Weighted cluster bounds for the spinless t–V model on a two-dimensional net with 12-rings and four sites per cell at n = 3/8

Spinless fermions move on an infinite two-dimensional lattice with sites A, B, C and D in each cell. Each cell's bonds, with the far end's cell offset in brackets, are of four types:
  α: A–C
  β: B–D
  γ: C–D, B–C(1,1)
  δ: A–A(0,1)
Coordination numbers are 3 for A and C, and 2 for B and D.

  H = Σ_bonds [−t T_ij + V n_i n_j],

with T_ij = c†_i c_j + h.c. and n_i = c†_i c_i. Here t = 1 and V = 2. There are n = 3/8 fermions per site, or 3/2 per cell, and e is the ground-state energy per site. How well do clusters of 2 to 14 sites bound e from below?

Bounds are rounded outwards (lower ones down, upper ones up), and levels are rounded down unless marked “about”. Unless stated otherwise, gaps and percentages come from the printed numbers.

Single bonds. Sharing each site's terms equally among its bonds writes H − μ Σ n_i, with μ = −2, as a sum of two-site operators h.
  α, 1 per cell (1 = A, 2 = C): h = −T_12 + 2 n_1 n_2 + (2/3)(n_1 + n_2). With N = 0 to 2 fermions the lowest levels are 0, −1/3 and 10/3.
  β, 1 per cell (1 = B, 2 = D): h = −T_12 + 2 n_1 n_2 + (n_1 + n_2). The levels are 0, 0 and 4.
  γ, 2 per cell (1 = C, 2 = D): h = −T_12 + 2 n_1 n_2 + (2/3) n_1 + n_2. The levels are 0, 5/6 − (1/6)√37 ≥ −0.1805 and 11/3.
  δ, 1 per cell (1 = A, 2 = A): the same h as α.
A cell has ⟨Σ n_i⟩ = 1.5, so e ≥ [−0.3334 + 0 + 2 × (−0.1805) − 0.3334 − 2 × 1.5]/4 ≥ −1.0070.

Upper bounds come from trial states. Uncorrelated sites, filled at random, have energy 45/128. A Hartree–Fock state with about equal densities on equivalent sites gives e ≤ −0.4821. Separate strips holding 14/15 of the bonds, in matrix-product states of bond dimension 50, give e ≤ −0.4745. A gap is the distance from a lower bound to −0.4821, relative to the energy 45/128 + 0.4821 ≈ 0.8337 gained over the uncorrelated sites.

Anderson's clusters. Averaging a ground state over the lattice's symmetries keeps its energy and gives equivalent terms equal means. The equivalent sites are B ~ D. So if a cluster operator h has the same total coefficient, for each type of term, as one cell of H − μ Σ n_i, then 4e − 1.5μ = ⟨h⟩, which is at least the lowest level λ of h over all sectors of particle number. Each bound has its own best μ, and a cluster's means refer to a mixture of the lowest states of h with the right density. Several clusters (I, II, …) may share h, and then their λ add. In equal sharing, each of them counts once for every symmetric copy that it has per cell. The table gives the lower bound on e when each total is shared equally, and when the shares are optimized. Sites are named by position, so B10 is site B of cell (1,0).
row | sites | shape | bonds | largest sector | equal weights | optimized | gap | seconds
(a) | A00 C00 D00; A00 C00 A01; B00 C00 D00 | path; path; path | 1α 1γ; 1α 1δ; 1β 1γ | 3 | −0.8906 | −0.8242 | 41% | 0.1
(b) | B00 C00 D00; A00 C00 A01; B00 C11 D11 | path; path; path | 1β 1γ; 1α 1δ; 2γ | 3 | −0.8499 | −0.8194 | 40% | 0.1
(c) | A00 B00 C00 D00; A00 A01 C01 A02; B00 A11 C11 D11 | path; star; star | 1α 1β 1γ; 1α 2δ; 1α 2γ | 6 | −0.7422 | −0.6767 | 23% | 0.1
(d) | A00 B00 C00 D00 A01; B00 A10 A11 C11 D11; A00 A01 C01 D01 A02 | path; tree; tree | 1α 1β 1γ 1δ; 1α 2γ 1δ; 1α 1γ 2δ | 10 | −0.7552 | −0.6677 | 22% | 0.2
(e) | A00 B00 C00 D00 A01; B00 D00 A11 C11 D11; A00 A01 C01 D01 A02 | path; tree; tree | 1α 1β 1γ 1δ; 1α 1β 2γ; 1α 1γ 2δ | 10 | −0.7341 | −0.6322 | 18% | 0.2
(f) | B00 D00 A10 A11 C11 D11; B00 A10 A11 C11 D11 A12 | tree; tree | 1α 1β 2γ 1δ; 1α 2γ 2δ | 20 | −0.6751 | −0.6255 | 17% | 0.2
(g) | B00 D00 A10 A11 C11 D11 A12 | tree | 1α 1β 2γ 2δ | 35 | −0.6212 | −0.6031 | 15% | 0.1
(h) | B00 D00 A10 C10 A11 C11 D11 A12 | tree | 2α 1β 2γ 2δ | 70 | −0.6534 | −0.5999 | 14% | 0.2
(i) | B00 D00 A10 A11 B11 C11 D11 A12 | tree | 1α 2β 2γ 2δ | 70 | −0.6060 | −0.6014 | 14% | 0.1
(j) | B00 D00 B01 A10 A11 C11 D11 A12 C12 | tree | 2α 1β 3γ 2δ | 126 | −0.6942 | −0.5999 | 14% | 0.4
(k) | B00 C00 D00 A10 A11 B11 C11 D11 A12 | tree | 1α 2β 3γ 2δ | 126 | −0.6315 | −0.5799 | 12% | 0.3
(l) | B00 D00 B01 A10 A11 C11 D11 A12 C12 D12 | tree | 2α 1β 4γ 2δ | 252 | −0.6890 | −0.5996 | 14% | 0.6
(m) | B00 C00 D00 A10 A11 B11 C11 D11 A12 C22 | tree | 1α 2β 4γ 2δ | 252 | −0.6255 | −0.5744 | 11% | 0.3
(n) | B00 D00 B01 A10 C10 A11 B11 C11 D11 A12 C12 D12 | tree | 3α 2β 4γ 2δ | 924 | −0.6689 | −0.5943 | 13% | 2
(o) | B00 D00 A10 A11 B11 C11 D11 A12 A22 B22 C22 D22 | tree | 2α 3β 4γ 2δ | 924 | −0.6134 | −0.5756 | 11% | 1
(p) | A00 B00 C00 D00 A01 B01 C01 D01 A10 A11 C11 D11 A12 C12 | 12-ring, two dangling sites | 4α 2β 5γ 3δ | 3432 | −0.6407 | −0.5893 | 13% | 15
(q) | B00 C00 D00 A10 A11 B11 C11 D11 A12 A22 B22 C22 D22 C33 | tree | 2α 3β 6γ 2δ | 3432 | −0.6535 | −0.5712 | 11% | 5
With equal weights (d), (h), (j), (k), (l), (m), (n), (o), (p) and (q) each lose to some smaller cluster. Optimized, (g) with 7 sites beats every equal-weight row. At equal size, optimized (q) beats (p) despite having fewer bonds.

Number the sites as listed, from 1. Row (a) has bonds α 12, γ 23 in I, α 12, δ 13 in II and β 13, γ 23 in III. Its optimized weights, at μ = 0.5, round to
  h on I = −0.24 T_12 − 0.36 T_23 + 0.55 n_1 n_2 + 0.77 n_2 n_3 − 0.19 n_1 − 0.07 n_3 + 0.14 n_2.
  h on II = −0.76 T_12 − T_13 + 1.45 n_1 n_2 + 2 n_1 n_3 + 0.05 n_1 − 0.36 n_3 − 0.52 n_2.
  h on III = −T_13 − 1.64 T_23 + 2 n_1 n_3 + 3.23 n_2 n_3 − 0.99 n_1 + 0.06 n_3 − 0.12 n_2.
With 0, 1, 2, … fermions the lowest levels are about 0.00, −0.440, −0.442, 1.20 on I; 0.00, −1.465, −1.471, 2.62 on II; 0.00, −2.140, −2.137, 4.18 on III. The proved minima give e ≥ [−0.4425 − 1.4708 − 2.1405 + 0.5 × 1.5]/4 ≥ −0.8260. A separate certificate, not shown, has less rounded coefficients, and its own minima over all particle numbers give −0.8242.

Row (c) has bonds α 13, β 24, γ 34 in I, α 23, δ 12 24 in II and α 23, γ 13 34 in III. Its optimized weights, at μ = 0.41, round to
  h on I = −0.15 T_13 − T_24 − 0.88 T_34 + 1.16 n_1 n_3 + 2 n_2 n_4 + 1.85 n_3 n_4 − 0.11 n_1 − 0.28 n_2 − 0.09 n_4 − 0.48 n_3.
  h on II = −0.35 T_23 − (T_12 + T_24)/2 + 0.6 n_2 n_3 + 2(n_1 n_2 + n_2 n_4)/2 − 0.33(n_1 + n_4)/2 + 0.13 n_2 − 0.22 n_3.
  h on III = −0.5 T_23 − 1.12(T_13 + T_34)/2 + 0.24 n_2 n_3 + 2.15(n_1 n_3 + n_3 n_4)/2 − 0.1 n_2 − 0.45(n_1 + n_4)/2 + 0.29 n_3.
The levels are about 0.00, −1.577, −1.573, −0.46, 4.05 on I; 0.00, −0.827, −0.827, −0.827, 2.18 on II; 0.00, −0.919, −0.914, −0.921, 2.13 on III. The proved minima give e ≥ [−1.5770 − 0.8273 − 0.9209 + 0.41 × 1.5]/4 ≥ −0.6776. A separate certificate with less rounded coefficients gives −0.6767.

Row (f) has bonds α 45, β 12, γ 15 56, δ 34 in I and α 34, γ 14 45, δ 23 36 in II. Its optimized weights, at μ = 0, round to
  h on I = −0.52 T_45 − T_12 − 1.43 T_15 − 0.51 T_56 − 0.22 T_34 + 1.54 n_4 n_5 + 2 n_1 n_2 + 1.56 n_1 n_5 + 1.72 n_5 n_6 + 0.33 n_3 n_4 + 0.09 n_3 − 0.05 n_4 + 0.3 n_1 + 0.07 n_2 − 0.28 n_6 + 0.08 n_5.
  h on II = −0.48 T_34 − 0.06(T_14 + T_45)/2 − 0.78(T_23 + T_36)/2 + 0.46 n_3 n_4 + 0.72(n_1 n_4 + n_4 n_5)/2 + 1.67(n_2 n_3 + n_3 n_6)/2 − 0.33(n_2 + n_6)/2 + 0.29 n_3 − 0.09(n_1 + n_5)/2 − 0.08 n_4.
The levels are about 0.00, −1.70, −1.810, −1.811, −1.18, 1.29, 7.36 on I; 0.00, −0.682, −0.691, −0.692, −0.659, −0.07, 2.64 on II. The proved minima give e ≥ [−1.8114 − 0.6925]/4 ≥ −0.6260. A separate certificate with less rounded coefficients gives −0.6255.

Row (k) has bonds α 57, β 13 68, γ 17 23 78, δ 45 59. In its certificate, at μ = 0.45, h is the sum over rows of the coefficient times the average of the operators.
operators | equal share | mean at equal shares (uncertified) | optimized coefficient, rounded
T_ij on β bonds, total −1:
  T_13 | 1/2 | 0.42 | −0.78
  T_68 | 1/2 | 0.85 | −0.22
T_ij on γ bonds, total −2:
  T_17 | 1/3 | 0.38 | −1
  T_23 | 1/3 | 0.86 | −0.26
  T_78 | 1/3 | 0.36 | −0.74
n_i n_j on β bonds, total 2:
  n_1 n_3 | 1/2 | 0.04 | 1.33
  n_6 n_8 | 1/2 | 0.02 | 0.67
n_i n_j on γ bonds, total 4:
  n_1 n_7 | 1/3 | 0.02 | 1.93
  n_2 n_3 | 1/3 | 0.01 | 0.64
  n_7 n_8 | 1/3 | 0.06 | 1.43
n_i on A, total −0.45:
  n_4, n_9 | 2/3 | 0.20 | −0.45
  n_5 | 1/3 | 0.43 | 0
n_i on B and D, total −0.9:
  n_1 | 1/4 | 0.26 | −0.29
  n_3 | 1/4 | 0.45 | −0.21
  n_6 | 1/4 | 0.56 | −0.16
  n_8 | 1/4 | 0.38 | −0.24
n_i on C, total −0.45:
  n_2 | 1/2 | 0.46 | −0.2
  n_7 | 1/2 | 0.33 | −0.25
The terms that leave no choice add −T_57 − (T_45 + T_59)/2 + 2 n_5 n_7 + 2(n_4 n_5 + n_5 n_9)/2.
The levels are about 0.00, −1.95, −2.64, −2.993, −2.999, −3.001, −2.45, −0.64, 2.12, 8.20. The proved minimum gives e ≥ [−3.0007 + 0.45 × 1.5]/4 ≥ −0.5815. A separate certificate with less rounded coefficients gives −0.5799. Equal weights let ⟨T_23⟩ exceed ⟨T_78⟩ by 0.50, and the optimum brings both to about 0.49.

Reweighting (k) gains 0.0516, or 35% of its gap at equal weights. By the unrounded bounds of separate runs, reweighting only T_ij gives 88% of that gain, only n_i gives 47% and only n_i n_j gives 15%. Reweighting all but T_ij gives 80%, all but n_i gives 93% and all but n_i n_j gives 96%.

The gap 0.0978 of (k) splits among the terms of H by the difference of their uncertified means:
term | coefficient per site | mean in the bound | in the best trial state | part of the gap
T_ij on α bonds | −0.25 | 0.38673 | 0.36669 | 0.0050
T_ij on β bonds | −0.25 | 0.70636 | 0.80928 | −0.0257
T_ij on γ bonds | −0.5 | 0.48774 | 0.40694 | 0.0404
T_ij on δ bonds | −0.25 | 0.56558 | 0.51642 | 0.0123
n_i n_j on α bonds | 0.5 | 0.03738 | 0.05432 | 0.0085
n_i n_j on β bonds | 0.5 | 0.02328 | 0.03475 | 0.0057
n_i n_j on γ bonds | 1 | 0.03941 | 0.06344 | 0.0240
n_i n_j on δ bonds | 0.5 | 0.01782 | 0.07295 | 0.0276

Result: −0.5712 ≤ e ≤ −0.4821, a gap of 11%. The lower bound comes from row (q), by a separate certificate that is not shown.